Five quantum particles joined as a network of 8 bonds: bounds from springs

Five distinguishable particles of mass 1, except that number 5 has mass 2, move in the three-dimensional continuum at zero total momentum. They are bonded along 12, 14, 15, 23, 25, 34, 35, 45, and H = Σpᵢ²/2mᵢ + Σ_bonds v(r), with ħ = 1. Bound the ground-state energy E for v = ln r and v = r.

Bounds are rounded outwards (lower ones down, upper ones up), and the constants in their formulas in the safe direction. Percentages come from the printed numbers.

If the kinetic energy is at least Σap², with each p conjugate to its bond, then E is at least the sum of the lowest levels e(a) of ap² + v. The naive split divides each particle's 1/2m equally among its bonds. Any springs kr²/2 on the bonds give a split that wastes nothing: if their ground state has ⟨r²⟩ = (3/2)D on a bond, then a = kD²/2 and p = Σₗ⟨rₗ·r⟩pₗ/⟨r²⟩ (optimized Hall–Post). In the tables D, a and e are rounded down in turn, and sums count each bond of a row. For k = 1 the normal modes' z = ω² solve (z − 3)³(z − 5) = 0, and are 3, 3, 3, 5, so Σω = ΣD ≈ 7.432.
bonds | naive a | D | a
12, 14, 23, 34 | 1/6 + 1/6 = 1/3 | 1.02456 | 0.52486
15, 25, 35, 45 | 1/6 + 1/16 = 11/48 | 0.83349 | 0.34735

For v = ln r, scaling gives e(a) ≥ 1.04433 + (ln a)/2. The best springs obey k ∝ 1/D, solved by iteration (0.03 s) and rounded.
bond | naive e | e at k = 1 | tuned k | D | a | e
12 (×4) | 0.4950 | 0.7220 | 0.78 | 1.11766 | 0.48717 | 0.6847
15 (×4) | 0.3076 | 0.5156 | 1 | 0.86867 | 0.37729 | 0.5569
Summing over bonds gives E ≥ 3.2104 (naive), 4.9504 (k = 1) and 4.9664 (tuned k). Parabolas α + 0.587 kr²/2 that touch v lie above it, so envelope theory gives Σα + (3/2)Σω ≤ −1.3721 + 10.4428 × √0.587, and E ≤ 6.6288. A Gaussian with variances sD has ⟨H⟩ ≤ 2.6107/s + 4 ln s + 2.8595, so E ≤ 5.1528 at s = 0.653. Write it as exp(−ρ²/4s). Any function of this hyperradius ρ sees at most −0.87024∇² + 8 ln ρ − 6.7375 in 12 dimensions, the operator that reproduces those terms, so E ≤ 5.0986. A sum of 50 Gaussians reaches 5.0465 (7.7 s).
Thus 4.9664 ≤ E ≤ 5.0465. Relative to ⟨T⟩ = 4, the three splits fall short by 46%, 2.4% and 2.0%, and the envelope misses by 40%. Tuning the springs closes 17% of the gap left at k = 1.

For v = r, scaling gives e(a) ≥ 2.3381 a^(1/3). The best springs obey k ∝ 1/√D, solved by iteration (0.03 s) and rounded.
bond | naive e | e at k = 1 | tuned k | D | a | e
12 (×4) | 1.621 | 1.88601 | 0.89 | 1.06805 | 0.50762 | 1.86513
15 (×4) | 1.430 | 1.64355 | 1 | 0.84996 | 0.36121 | 1.66513
Summing over bonds gives E ≥ 12.204 (naive), 14.11824 (k = 1) and 14.12104 (tuned k). Parabolas α + 0.852 kr²/2 that touch v lie above it, so envelope theory gives Σα + (3/2)Σω ≤ 4.985 + 10.804 × √0.852, and E ≤ 14.958. A Gaussian with variances sD has ⟨H⟩ ≤ 2.70080/s + 12.4815 √s, so E ≤ 14.162 at s = 0.572. Functions of its hyperradius see at most −0.900267∇² + 3.67887 ρ in 12 dimensions, so E ≤ 14.149. A sum of 50 Gaussians reaches 14.138 (8.1 s).
Thus 14.12104 ≤ E ≤ 14.138. Relative to the best upper bound, the three splits fall short by 14%, 0.14% and 0.12%, and the envelope misses by 5.8%. Tuning the springs closes 14% of the gap left at k = 1.